Delsarte–Yudin bounds for 31 particles on the sphere S⁵ with the flat-topped repulsion exp(−(r/1.2)⁴)

N = 31 classical particles lie on the unit sphere in ℝ⁶, and r is the chord between two. The energy E sums exp(−(r/1.2)⁴) over all 465 pairs, and E₀ is its minimum. Particles may coincide.

Bounds are rounded outwards (lower ones down, upper ones up). Gaps and the slack on the trial come from the printed bounds.

Write exp(−(r/1.2)⁴) as f(t), with t = x·y = 1 − r²/2. The zonal polynomials of S⁵ are P₁ = t, P₂ = (6t² − 1)/5, P₃ = (8t³ − 3t)/5, P₄ = (80t⁴ − 48t² + 3)/35, P₅ = (24t⁵ − 20t³ + 3t)/7, … By the addition theorem, each structure factor S_k = 1 + (2/31) Σ_pairs P_k(t) is a sum of squares. For h = Σ c_k P_k,
E = 480.5 c₀ − 15.5 h(1) + Σ_pairs (f − h) + 15.5 Σ_(k≥1) c_k S_k,
so E₀ ≥ 480.5 c₀ − 15.5 h(1) if h ≤ f and c₁, c₂, … ≥ 0. Numerically f = 0.249 + 0.591 P₁ + 0.431 P₂ − 0.0247 P₃ − 0.197 P₄ − 0.0866 P₅ + 0.0146 P₆ + … The negative P₃ term rules out h = f.

Linear programs find h, and interval arithmetic proves h ≤ f. The dual optimum (uncertified) gives a particle w partners at each contact point t, and its first negative S_k shows the least degree worth trying next.
degree | t (w) with w ≥ 0.01 | f(t) | lower bound | next S_k ≤ −0.002 (k ≤ 14) | seconds
1 | −0.033 (30) | 0.128 | 59.2 | S₂ = −5.0 | 0.02
2 | −1 (1.5), −0.075 (26), 1 (2.5) | 0.0004, 0.108, 1 | 81.85 | – | 0.02

The best of 300 descents puts the particles on 12 sites, to within r = 0.02: 7 sites holding 3 and 5 sites holding 2. Pairs of sites lie at t = −0.994 (×5), −0.990 (×1), −0.051 (×10), −0.028 (×10), −0.0003 (×20), 0.035 (×10), 0.061 (×10). Its S_k start 0.010, 0.030, 0.34, 7.2, 0.25, 3.8. Its verified energy gives 81.85 ≤ E₀ ≤ 83.10. Random positions average 115.76, so the correlation energy (the amount that the upper bound saves) is 32.66. Relative to the correlation energy, the gap is 73% at degree 1 and 3.8% at 2.

A short certificate is exactly
h = 0.20259 + 0.4998 P₁ + 0.2976 P₂,
with h ≤ f proved on 11 subintervals. It has h(1) = 0.99999 against f(1) = 1, so E₀ ≥ 81.84. Its slack on the trial is 1.26. From unrounded values, the S_k supply 17.7% of that, including S₁ (6.4%) and S₂ (11.3%). The table shares out the rest, assigning the trial's pairs to the nearest local minimum of f − h.
t | P₁, P₂ | f | h | pairs | share of slack
−1 | −1, 1 | 0.00045 | 0.00039 | 39 | 5.0%
−0.075 | −0.075, −0.193 | 0.10761 | 0.10759 | 400 | 77.3%
1 | 1, 1 | 1.00000 | 0.99999 | 26 | under 0.1%

The same h gives E₀ ≥ 0.101295N² − 0.499995N for every N.
N | lower | trial's sites × occupancy | upper
29 | 70.68 | 5×3 + 7×2 | 71.87
30 | 76.16 | 6×3 + 6×2 | 77.28
31 | 81.84 | 7×3 + 5×2 | 83.10
32 | 87.72 | 8×3 + 4×2 | 89.07
33 | 93.81 | 9×3 + 3×2 | 95.20

Must particles come close? If all pairs have r ≥ r₀, h ≤ f is only needed there, and degree 14 gives E ≥ 82.08 for r₀ = 0.1, E ≥ 82.76 for r₀ = 0.2 and E ≥ 83.90 for r₀ = 0.3. The last exceeds the upper bound, so every ground state has a pair with r < 0.3.